Barta bounds for the even (1,3) level of charges 1 and 1 in a plane at R = 15

An electron in ℝ² has H = −½Δ − 1/r_A − 1/r_B in atomic units, with A and B fixed 15 apart. With ξ = (r_A+r_B)/15 and η = (r_B−r_A)/15, the even (1,3) state is f(ξ)g(η), where f has one node and g has 3 nodes. We enclose its energy E without any integral.

Bounds are rounded outwards (lower ones down, upper ones up). Gaps come from the printed bounds.

For E = −(2/225)p², 2r_Ar_B(H−E) acts on fg as the sum of
X = −(ξ²−1)∂² − ξ∂ + p²(ξ²−1) − 30ξ and Y = −(1−η²)∂² + η∂ + p²(1−η²).
X's second eigenvalue α and Y's fourth β grow with p and cancel at this level, so α + β ≥ 0 at some p proves E ≥ −(2/225)p². Barta's inequality, applied between the nodes, keeps them within the ranges of Xf/f and Yg/g for trial functions with the right numbers of nodes. These ratios have poles unless Xf and Yg vanish at the nodes.

From below, take p = 3.94, t = (ξ−1)/(ξ+1) in [0,1), and f = (ξ+1)^(3.308) e^(−3.94ξ)h(t). Then Xf/f has the term (7.88×3.808 − 30)ξ ≥ 0.00704, and the rest is −27.7210 − 9.2889t − [t(1−t)²h″ + (0.5 − 11.144t − 5.116t²)h′]/h. Put h = (t−0.0459)exp(∫v dt) with v ≈ 0.2667, which makes Xf vanish at 0.0459. That makes the rest
−16.9611 − 0.2294t + 0.9733t² − 0.0711t³,
whose turning and end values are −16.9611 at t = 0, −16.9748 at 0.12 and −16.2883 at 1. Adding the ξ term's 0.00704, α ≥ −16.968.
Put g = η(η+0.927)(η−0.927)exp(∫v dη) with v = ℓ + η(η+0.927)(η−0.927)(−0.35), where ℓ ≈ 1.8088η has the least degree that makes Yg vanish at −0.927, 0 and 0.927. Then Yg/g = 15.5236 − 15.5236η² − (1−η²)(2.1096 + 3.4005η² − 1.4767η⁴ + 0.1225η⁶) + η(2.1096η − 0.35η³) − (−3.7630 − 13.5546η² + 2.1η⁴), the last bracket coming from differentiating the factor η(η+0.927)(η−0.927). That is
17.1770 − 1.1502η² + 2.4272η⁴ − 1.5992η⁶ + 0.1225η⁸,
whose turning and end values are 17.1770 at η = 0, 17.0049 at ±0.60, 17.0437 at ±0.87 and 16.9772 at ±1. So β ≥ 16.977, α + β ≥ 0.009, and E ≥ −(2/225)(3.94)² ≥ −0.13799. Here and below, coefficients are shown rounded, but each step and value uses the exact ones.

From above, take p = 3.921, and f = (ξ+1)^(3.3255) e^(−3.921ξ)h(t). Then Xf/f has the term (7.842×3.8255 − 30)ξ ≤ −0.000429, and the rest is −27.7413 − 9.3962t − [t(1−t)²h″ + (0.5 − 11.033t − 5.151t²)h′]/h. Put h = (t−0.04611)exp(∫v dt) with v ≈ 0.2346, which makes Xf vanish at 0.04611. That makes the rest
−17.0150 − 0.7955t + 0.8492t² − 0.0550t³,
whose turning and end values are −17.0150 at t = 0, −17.2074 at 0.49 and −17.0163 at 1. Adding the ξ term's −0.000429, α ≤ −17.015.
Put g = η(η+0.9266)(η−0.9266)exp(∫v dη) with v = ℓ + η(η+0.9266)(η−0.9266)(−0.3877), where ℓ ≈ 1.7887η has the least degree that makes Yg vanish at −0.9266, 0 and 0.9266. Then Yg/g = 15.3742 − 15.3742η² − (1−η²)(2.1216 + 3.3380η² − 1.6451η⁴ + 0.1503η⁶) + η(2.1216η − 0.3877η³) − (−3.7451 − 13.7242η² + 2.3262η⁴)
= 16.9977 − 0.7449η² + 2.2692η⁴ − 1.7954η⁶ + 0.1503η⁸,
whose turning and end values are 16.9977 at η = 0, 16.9249 at ±0.47, 17.0085 at ±0.84 and 16.8769 at ±1. So β ≤ 17.009, α + β ≤ −0.006, and E ≤ −(2/225)(3.921)² ≤ −0.13665.

At p = 3.94, α's floor −16.968 becomes −42.70 with the node 0.0459 at 0.0359 and −19.47 with the node 0.0459 at 0.0559. At p = 3.94, β's floor 16.977 becomes 9.79 with the node ±0.927 at ±0.877, −8.92 with the node ±0.927 at ±0.977 and 16.65 without the coefficient −0.35. Without (ξ+1)^(3.308), Xf/f would fall like −26.06ξ and give no bound.

Tuning p, the nodes and the polynomials in the two exponents, of the listed degrees in t and η, gives these bounds on E. It starts from a fit to the finite-difference results below. The slack is how far the floors lie under α and β at the true p.
degrees | lower | upper | gap/(−E) | slack under α, β | time
1, 2 | −0.1396 | −0.1336 | 4.4% | 0.01, 0.3 | 0.1 s
1, 4 | −0.1378 | −0.1367 | 0.80% | 0.01, 0.02 | 90 ms
2, 6 | −0.137620 | −0.137566 | 0.039% | 0.002, 0.003 | 90 ms
2, 8 | −0.137601 | −0.137584 | 0.012% | 0.002, 0.0002 | 0.1 s
3, 10 | −0.13758914 | −0.13758848 | 0.00048% | 8×10⁻⁶, 3×10⁻⁵ | 0.1 s
4, 14 | −0.137588911 | −0.137588897 | 1.0×10⁻⁵% | 1×10⁻⁶, <10⁻⁶ | 0.2 s

Finite differences, uncertified, give E ≈ −0.137589 and α = −β ≈ −17.00, with f vanishing at t ≈ 0.046 and g vanishing at η ≈ ±0.927.